Where are the electrons of W¹⁸⁺?

The tungsten ion W¹⁸⁺ has 56 electrons and a fixed nucleus, with H = Σᵢ(−½∇ᵢ² − 74/rᵢ) + W (continuum, nonrelativistic, atomic units), where W sums 1/rᵢⱼ over 1540 pairs. Let n count the electrons within R of the nucleus. Bound ⟨n⟩ in an exact ground state, of energy E, for R = 0.027, 0.096, 0.27, 0.54 and 0.87 bohr.

Bounds are rounded outwards (lower ones down, upper ones up). The gap and percentages come from the printed numbers.

The Hartree–Fock determinant [Kr] 4d¹⁰ 4f¹⁰ ⁵I gives E ≤ −15169. So for any number t, a lower bound L on H + tn gives, in the ground state, t⟨n⟩ ≥ L − E ≥ L + 15169. Smearing the 56 electrons to Gaussians of width s lowers their repulsion, and their difference from a screening charge (charges q shaped like exp(−r²/a²)) has a positive Coulomb energy. Dropping that square gives Onsager's inequality W ≥ Σᵢu(rᵢ) − D, with u(r) = maxₛ[Σq erf(r/√(a² + s²))/r − 1/(√(2π)s)] and D = ΣΣqq′/√(π(a² + a′²)). That leaves independent electrons, whose lowest levels we add up. At t = 0, (q, a) = (1.7, 0.02), (6.1, 0.057), (16.2, 0.15), (31.7, 0.41) gives D ≤ 5090.36 (the unrounded sum of self-energies near 57.6, 260, 698, 978 and cross terms near 194, 205, 148, 695, 527, 1327). At a few radii, with one term for each Gaussian and the smeared electron's self-energy last, adding the terms as rounded:

r | best s | u(r) | screened charge 74 − ru
0.01 | 0.014 | 74 + 116 + 121 + 87 − 28 = 370 | 70.3
0.02 | 0.016 | 62 + 112 + 120 + 87 − 25 = 356 | 66.9
0.05 | 0.025 | 33.1 + 90.8 + 116.0 + 86.7 − 16.0 = 310.6 | 58.5
0.1 | 0.040 | 17.0 + 58.4 + 103.3 + 85.2 − 10.0 = 253.9 | 48.6
0.2 | 0.066 | 8.5 + 30.5 + 74.2 + 79.9 − 6.0 = 187.1 | 36.6
0.5 | 0.15 | 3.40 + 12.20 + 32.37 + 56.72 − 2.66 = 102.03 | 23.0
1 | 0.36 | 1.70 + 6.10 + 16.20 + 31.40 − 1.11 = 54.29 | 19.7

Lower bounds on the filled levels of −½∇² − 74/r + u are 1s² −2382.85, 2s² −409.77, 2p⁶ −394.93, 3s² −107.79, 3p⁶ −100.66, 3d¹⁰ −87.06, 4s² −35.02, 4p⁶ −31.93, 4d¹⁰ −26.19, 4f¹⁰ −18.50, so E ≥ −10353.48 − 5090.36 ≥ −15444. That gap, 275 or 1.8% of the upper bound's size, gets divided by t, so t can't be small, while a large t distorts the atom.

The term tn is a barrier of radius R for t > 0, which bounds the count from below, and a well for t < 0, which bounds it from above. The screening is refitted each time. The table has the best t tried from a round series, and, if that gives information, a smaller and a larger one.

R | t | L | count
0.027 | 700 | −14147 | ≥ 1.4
0.027 | 1500 | −12878 | ≥ 1.5
0.027 | 3000 | −11302 | ≥ 1.2
0.027 | −500 | −16479 | ≤ 2.7
0.027 | −1000 | −17618 | ≤ 2.5
0.027 | −2000 | −20331 | ≤ 2.6
0.096 | 100 | −14478 | ≥ 6.9
0.096 | 200 | −13597 | ≥ 7.8
0.096 | 500 | −11626 | ≥ 7.0
0.096 | −100 | −16506 | ≤ 13.4
0.096 | −200 | −17680 | ≤ 12.6
0.096 | −500 | −22015 | ≤ 13.7
0.27 | 30 | −14626 | ≥ 18.1
0.27 | 70 | −13620 | ≥ 22.1
0.27 | 150 | −12145 | ≥ 20.1
0.27 | −30 | −16323 | ≤ 38.5
0.27 | −70 | −17634 | ≤ 35.3
0.27 | −150 | −20820 | ≤ 37.7
0.54 | 20 | −14594 | ≥ 28.7
0.54 | 50 | −13590 | ≥ 31.5
0.54 | 100 | −12133 | ≥ 30.3
0.54 | −100 | −20759 | ≤ 55.9
0.54 | −200 | −26300 | ≤ 55.7
0.54 | −500 | −43038 | ≤ 55.8
0.87 | 15 | −14663 | ≥ 33.7
0.87 | 30 | −13993 | ≥ 39.2
0.87 | 70 | −12703 | ≥ 35.2
0.87 | −700 | −54619 | ≤ 56.4 (no information)

For the barrier of height 70 and radius 0.27, (q, a) = (1.7, 0.02), (6.6, 0.059), (12, 0.16), (35.3, 0.45) gives D ≤ 4416.36 and, per electron, the lower bounds 1s² −2342.51, 2s² −364.95, 2p⁶ −351.16, 3s² −75.67, 3p⁶ −66.93, 3d¹⁰ −49.40, 4s² −30.59, 4p⁶ −27.62, 4d¹⁰ −22.32, 4f¹⁰ −18.42, so H + tn ≥ −9203.10 − 4416.36 ≥ −13620. Hence ⟨n⟩ ≥ (−13620 + 15169)/70 ≥ 22.1. Keeping the screening of t = 0 would give only 20.9.

For the well of depth 70 and radius 0.27, (q, a) = (1.7, 0.02), (5.6, 0.055), (27.9, 0.17), (20.7, 0.38) gives D ≤ 6055.02 and, per electron, the lower bounds 1s² −2421.57, 2s² −450.42, 2p⁶ −435.08, 3s² −145.06, 3p⁶ −139.13, 3d¹⁰ −127.59, 4s² −34.63, 4p⁶ −31.56, 4f¹⁴ −28.95, 4d⁶ −26.61, so H + tn ≥ −11578.84 − 6055.02 ≥ −17634. Hence ⟨n⟩ ≤ (−17634 + 15169)/(−70) ≤ 35.3. Keeping the screening of t = 0 would give only 36.9.

Taking the best rows, and that the count lies between 0 and 56:

R | subshells with ⟨r⟩ < R | determinant's count | certified count | enclosed charge 74 − ⟨n⟩
0.027 | 1s | 2.0 | 1.5 to 2.5 | 71.5 to 72.5
0.096 | 1s 2s 2p | 10.0 | 7.8 to 12.6 | 61.4 to 66.2
0.27 | 1s 2s 2p 3s 3p 3d | 27.8 | 22.1 to 35.3 | 38.7 to 51.9
0.54 | 1s 2s 2p 3s 3p 3d 4s 4p 4d 4f | 45.8 | 31.5 to 55.7 | 18.3 to 42.5
0.87 | 1s 2s 2p 3s 3p 3d 4s 4p 4d 4f | 55.0 | 39.2 to 56.0 | 18.0 to 34.8

The intervals span 50%, 48%, 47%, 53% and 31% of the determinant's counts. On average at most 16.8 electrons lie beyond 0.87 bohr.